Two coupled potential curves

(a) A particle on the line with two internal states has H = −d²/dx² + [[V₁, C], [C, V₂]] (ħ²/2m = 1), with V₁ = 4x² + x, V₂ = x² + 2 and C = x/2. Enclose its lowest energy E₀.
(b) As in (a), with V₁ = 4x² + 2x.

Bounds are rounded outwards (lower ones down, upper ones up). Gaps and percentages come from the rounded numbers as printed.

(a) Each channel obeys −d²/dx² ≥ W′ − W² with a W of its own. So with Uᵢ = Vᵢ + Wᵢ′ − Wᵢ², H ≥ E if U₁ > E and (U₁ − E)(U₂ − E) ≥ C² everywhere.

Take W₁ = W₂ = x, and E = 2/3. Then
  U₁ − E = 3x² + x + 1/3 = 3(x + 1/6)² + 1/4
  U₂ − E = 7/3
  (U₁ − E)(U₂ − E) − C² = 27x²/4 + 7x/3 + 7/9 = (7/4)(x + 2/3)² + 5x²
so E₀ ≥ 2/3 > 0.666.

Take W₁ = 23x/12 + 1/4 and W₂ = x, and E = 11/6. Then
  U₁ − E = 47x²/144 + x/24 + 1/48 = (1/48)(x + 1)² + 11x²/36
  U₂ − E = 7/6
  (U₁ − E)(U₂ − E) − C² = 113x²/864 + 7x/144 + 7/288 = (7/288)(x + 1)² + 23x²/216
so E₀ ≥ 11/6 > 1.833.

Upper bound. Put exp(−a(x − bᵢ)²/2) in channel i, with overlap exp(−a(b₁ − b₂)²/4). For a = 2, b₁ = −1/6 and b₂ = 5/6, the channels' energies are 1 + 1 − 1/18 = 35/18 and 1 + 1/4 + 97/36 = 71/18, and their coupling is e^(−1/2)/6. So E₀ ≤ 53/18 − √(1² + 1/(36e)) < 1.940.

So 1.833 ≤ E₀ ≤ 1.940, a gap of 5.4% of the height above the lower adiabatic curve's minimum (1.98). Numerically (uncertified) E₀ ≈ 1.9168. On the same scale the lower bounds 0.666 and 1.833 miss it by 63% and 4.2%, and the upper by 1.2%.

(b) Take W₁ = W₂ = x, and E = 1/2. Then
  U₁ − E = 3x² + 2x + 1/2 = 2(x + 1/2)² + x²
  U₂ − E = 5/2
  (U₁ − E)(U₂ − E) − C² = 29x²/4 + 5x + 5/4 = 5(x + 1/2)² + 9x²/4
so E₀ ≥ 1/2 = 0.5.

Take W₁ = 23x/12 + 1/2 and W₂ = x, and E = 13/8. Then
  U₁ − E = 47x²/144 + x/12 + 1/24 = (1/24)(x + 1)² + 41x²/144
  U₂ − E = 11/8
  (U₁ − E)(U₂ − E) − C² = 229x²/1152 + 11x/96 + 11/192 = (11/192)(x + 1)² + 163x²/1152
so E₀ ≥ 13/8 = 1.625.

For a = 2, b₁ = −1/4 and b₂ = −1, the channels' energies are 1 + 1 − 1/4 = 7/4 and 1 + 1/4 + 3 = 17/4, and their coupling is −5e^(−9/32)/16. So E₀ ≤ 3 − √((5/4)² + 25e^(−9/16)/256) < 1.728.

So 1.625 ≤ E₀ ≤ 1.728, a gap of 5.2% of the height above the lower adiabatic curve's minimum (1.98). Numerically (uncertified) E₀ ≈ 1.7249. On the same scale the lower bounds 0.500 and 1.625 miss it by 62% and 5.0%, and the upper by 0.16%.